The one-dimensional exponential model of [H–He–H–H–H]³⁺

Three electrons on a continuous line repel by w(r) = exp(−r/3), in atomic units. Fixed nuclei of charges 1, 2, 1, 1 and 1 at x = −7, −3, 1, 4 and 7 attract each with v(x) = −exp(−|x + 7|/3) − 2 exp(−|x + 3|/3) − exp(−|x − 1|/3) − exp(−|x − 4|/3) − exp(−|x − 7|/3). E is the lowest doublet, and E′ the lowest quartet. Nuclear repulsion is not included.

Bounds, including those on v, orbital energies and Onsager's cost, are rounded outwards (lower ones down, upper ones up). Gaps and the percentage recovered come from the printed numbers.

Cutting the line at ±13 with Neumann conditions can only lower E, and v ≥ −0.221 outside. With one, two or three electrons out there, their repulsion dropped and the rest bounded as below, the energy is at least −3.772 − 0.221 = −3.993, −2.149 − 2 × 0.221 = −2.591 or −3 × 0.221 = −0.663. So a lower bound for |x| < 13 holds on the whole line, up to −3.993.

At the nuclei, v(−7) = −1 − 2 exp(−4/3) − exp(−8/3) − exp(−11/3) − exp(−14/3) = −1.632, v(−3) = −exp(−4/3) − 2 − exp(−4/3) − exp(−7/3) − exp(−10/3) = −2.660, v(1) = −exp(−8/3) − 2 exp(−4/3) − 1 − exp(−1) − exp(−2) = −2.100, v(4) = −exp(−11/3) − 2 exp(−7/3) − exp(−1) − 1 − exp(−1) = −1.955 and v(7) = −exp(−14/3) − 2 exp(−10/3) − exp(−2) − exp(−1) − 1 = −1.584. Inside the cuts, orbitals 1 to 5 have energies of at least −2.149, −1.840, −1.655, −1.517, −1.348. Dropping w gives E ≥ −2 × 2.149 − 1.840 = −6.138.

Onsager: w is positive definite, so the three electrons with countercharges 0.3, 1.2, 0.5, 0.5 and 0.2 at −7, −3, 1, 4 and 7 have energy ≥ 0, self-terms included. In place of their repulsion, v becomes −0.7 exp(−|x + 7|/3) − 0.8 exp(−|x + 3|/3) − 0.5 exp(−|x − 1|/3) − 0.5 exp(−|x − 4|/3) − 0.8 exp(−|x − 7|/3), at a cost of ½(3 + 0.3² + 1.2² + 0.5² + 0.5² + 0.2²)w(0) + 0.35w(3) + 0.96w(4) + 0.1w(6) + 0.6w(7) + 0.15w(8) + 0.24w(10) + 0.15w(11) + 0.06w(14) ≤ 3.012. The new levels inside the cuts give E ≥ −2 × 0.971 − 0.930 − 3.012 = −5.884, recovering 24% of w's effect (about 1.05).

A preliminary trial state gives E ≤ −5.09. Bazley's inequality w ≥ P[P(w + c)⁻¹P]⁻¹P − c holds for any projection P and shift c > 0. If P keeps the orbital products with energy under the cutoff −5.09 + 3c, all others stay at or above −5.09, and a finite matrix gives the bound. Projected singly, the pairs in the orbitals (1,1,2), even or odd under exchange, would trade means for harmonic means:
pair | number | ⟨w⟩ | 1/⟨1/(w + 0.02)⟩ − 0.02
(1,1) even | 1 | 0.706 | 0.639
(1,2) odd | 1.5 | 0.331 − 0.038 ≈ 0.293 | 0.222
(1,2) even | 0.5 | 0.331 + 0.038 ≈ 0.369 | 0.246
First order is about −6.138 + 0.706 + 1.5 × 0.293 + 0.5 × 0.369 ≈ −4.808. The cutoff −5.03 keeps 25 doublets and gives −5.105. The best trial state's main configurations in the first eight orbitals have these uncertified weights.
orbitals | energy | in that matrix's lowest state | in the best trial state
(1,1,3) | −2 × 2.149 − 1.655 = −5.953 | 0.4130 | 0.4038
(1,1,2) | −2 × 2.149 − 1.840 = −6.138 | 0.3826 | 0.3721
(1,1,4) | −2 × 2.149 − 1.517 = −5.815 | 0.1151 | 0.1136
(1,2,4) | −2.149 − 1.840 − 1.517 = −5.506 | 0.0259 | 0.0279
(1,3,4) | −2.149 − 1.655 − 1.517 = −5.321 | 0.0179 | 0.0179
(1,1,5) | −2 × 2.149 − 1.348 = −5.646 | 0.0170 | 0.0172
(1,3,5) | −2.149 − 1.655 − 1.348 = −5.152 | 0.0047 | 0.0062
all others | – | 0.0238 | 0.0413

Rayleigh–Ritz with walls at ±13 gives upper bounds, and gaps are relative to w's effect, 1.05.
c | cutoff | Neumann states | lower | upper | gap | time
0.02 | −5.03 | 25 | −5.105 | −5.079 | 2.5% | 30 ms
0.2 | −4.49 | 77 | −5.0960 | −5.0914 | 0.44% | 50 ms
0.5 | −3.59 | 256 | −5.0941 | −5.0925 | 0.15% | 80 ms
1 | −2.09 | 903 | −5.09340 | −5.09285 | 0.052% | 0.42 s
With fewer states, Neumann cuts at ±8 give −5.107 inside and −4.944 outside, and walls there give −5.084. Neumann cuts at ±10 give −5.094 inside and −4.373 outside, and walls there give −5.092. Altogether −5.09340 ≤ E ≤ −5.09285.

The same method encloses the other state.
state | bound without w (inside the cuts) | main orbitals and weight | lower | upper | minus E
lowest quartet | −5.644 | (1,2,3), 66% | −4.923837 | −4.923826 | [0.169013, 0.169574]

Moving the five nuclei gives:
spacings | nuclear repulsion | that plus E | E′ − E
3, 3, 2, 2 | 3.5741 | [−2.60217, −2.60165] | [0.23617, 0.23675]
3.5, 3.5, 2.5, 2.5 | 2.8494 | [−2.72516, −2.72425] | [0.19125, 0.19224]
4, 4, 3, 3 | 2.295223 | [−2.79818, −2.79762] | [0.169013, 0.169574]
4.5, 4.5, 3.5, 3.5 | 1.8647 | [−2.8410, −2.8399] | [0.15672, 0.15797]
5.5, 5.5, 4.5, 4.5 | 1.2554 | [−2.8767, −2.8746] | [0.14450, 0.14665]
The total falls at each step outwards.